A parabolic quantum dot with Dresselhaus coupling and an exchange field

An electron in the continuum plane has H = ½π² + ½r² + 0.75(σ_xπ_x − σ_yπ_y) + σ_z, with π = p, Pauli matrices σ and ħ = m = e = 1. Enclose E, the lowest level with J = L_z − σ_z/2 = −3/2.

Bounds, including intermediate ones, are rounded outwards (lower ones down, upper ones up). Relative gaps and percentages come from the printed numbers.

With n₊ and n₋ circular quanta, L_z = n₊ − n₋ and the energy is 1 + n₊ + n₋ + σ_z. The coupling raises n₊ while turning ↓ to ↑, with the squared element 0.5625(n₊ + 1), and raises n₋ while turning ↑ to ↓, with 0.5625(n₋ + 1). The sector is a chain with energies aᵢ and bonds bᵢ from i to i + 1:
i | n₊, n₋, spin | aᵢ | bᵢ²
0 | 0, 1, ↑ | 3 | 1.125
1 | 0, 2, ↓ | 2 | 0.5625
2 | 1, 2, ↑ | 5 | 1.6875
3 | 1, 3, ↓ | 4 | 1.125
4 | 2, 3, ↑ | 7 | 2.25
5 | 2, 4, ↓ | 6 | 1.6875
6 | 3, 4, ↑ | 9 | 2.8125
7 | 3, 5, ↓ | 8 | 2.25

Read as a gauge field, the coupling costs 0.5625, and the diamagnetic inequality gives H ≥ 1 − 0.5625 − 1 = −0.5625.

Cutting the chain gives upper bounds. For lower bounds, Cauchy–Schwarz trades each bond b of the tail for shifts −w and −b²/w of its two sites. If the tail then stays above ε, there are at most as many levels below ε as negative pivots dᵢ = aᵢ − ε − bᵢ²/dᵢ₊₁.

Keep 3 sites, with w alternating between 0.69 and 0.29 from b₂ on. Site 3 becomes 4 − 0.29 − 1.6875/0.69 ≥ 1.264, and site 4 becomes 7 − 0.69 − 1.125/0.29 ≥ 2.430. Every two sites these rise by 1.2 and 0.060. At ε = 1.195:
  d₂ = 3.805 − 0.69 ≈ 3.115
  d₁ = 0.805 − 0.5625/3.115 ≈ 0.62442
  d₀ = 1.805 − 1.125/0.62442 ≈ 0.0033
With no negative pivots, E ≥ 1.195. The plain cut at ε = 1.220 has
  d₂ = 3.78
  d₁ = 0.78 − 0.5625/3.78 ≈ 0.6312
  d₀ = 1.78 − 1.125/0.6312 ≈ −0.0023
With one negative pivot, E ≤ 1.220.

Keep 6 sites, with w alternating between 0.29 and 0.44 from b₅ on. Site 6 becomes 9 − 0.44 − 1.6875/0.29 ≥ 2.741034, and site 7 becomes 8 − 0.29 − 2.8125/0.44 ≥ 1.317954. Every two sites these rise by 0.060 and 0.72. At ε = 1.197397:
  d₅ = 4.802603 − 0.29 ≈ 4.51
  d₄ = 5.802603 − 2.25/4.51 ≈ 5.304
  d₃ = 2.802603 − 1.125/5.304 ≈ 2.590499
  d₂ = 3.802603 − 1.6875/2.590499 ≈ 3.1511841
  d₁ = 0.802603 − 0.5625/3.1511841 ≈ 0.62409867
  d₀ = 1.802603 − 1.125/0.62409867 ≈ 0.0000034
With no negative pivots, E ≥ 1.197397. The plain cut at ε = 1.197410 has
  d₅ = 4.80259
  d₄ = 5.80259 − 2.25/4.80259 ≈ 5.3340928
  d₃ = 2.80259 − 1.125/5.3340928 ≈ 2.591682533
  d₂ = 3.80259 − 1.6875/2.591682533 ≈ 3.151468584
  d₁ = 0.80259 − 0.5625/3.151468584 ≈ 0.624101786
  d₀ = 1.80259 − 1.125/0.624101786 ≈ −0.00000058
With one negative pivot, E ≤ 1.197410.

In exact arithmetic, with gaps relative to the oscillator energy 1:
sites | first w | lower | upper | relative gap | seconds
1 | 1.9 | 1.0 | 3.1 | 2.1 | 0.03
2 | 0.29 | 1.11 | 1.33 | 0.22 | 0.04
3 | 0.69 | 1.195 | 1.220 | 0.025 | 0.04
4 | 0.29 | 1.1965 | 1.1994 | 0.0029 | 0.04
5 | 0.5 | 1.19739 | 1.19758 | 1.9e-4 | 0.04
6 | 0.29 | 1.197397 | 1.197410 | 1.3e-5 | 0.04
8 | 0.29 | 1.197400506 | 1.197400532 | 2.6e-8 | 0.04

The eigenstate's weights on sites 0 to 5 are about 0.2442, 0.7053, 0.0400, 0.0100, 4.0e-4 and 4.3e-5 (uncertified). They give ⟨σ_z⟩ ≈ −0.431. Second-order perturbation theory from site 1 gives 2 − 1.125/1 − 0.5625/3 ≈ 0.688, which is below the best lower bound by 51% of 1.

The lowest level at six values of J:
J | without the coupling | lower | upper
3/2 | 1 | 0.63564 | 0.63565
1/2 | 0 | −0.19349 | −0.19348
−1/2 | 1 | 0.45285 | 0.45286
−3/2 | 2 | 1.19740 | 1.19741
−5/2 | 3 | 1.98667 | 1.98668
−7/2 | 4 | 2.80312 | 2.80313
Of these, J = 1/2 is the lowest. Any other J has n₊ ≥ 2 or n₋ ≥ 4, so its quanta carry at least 2. Completing squares with a share 0.55 of that energy absorbs the coupling, and leaves at least 1 + 0.45·2 + min(−1 − 0.5625/0.55, 1 − 0.5625/0.55) ≥ −0.123, so J = 1/2 is the ground state.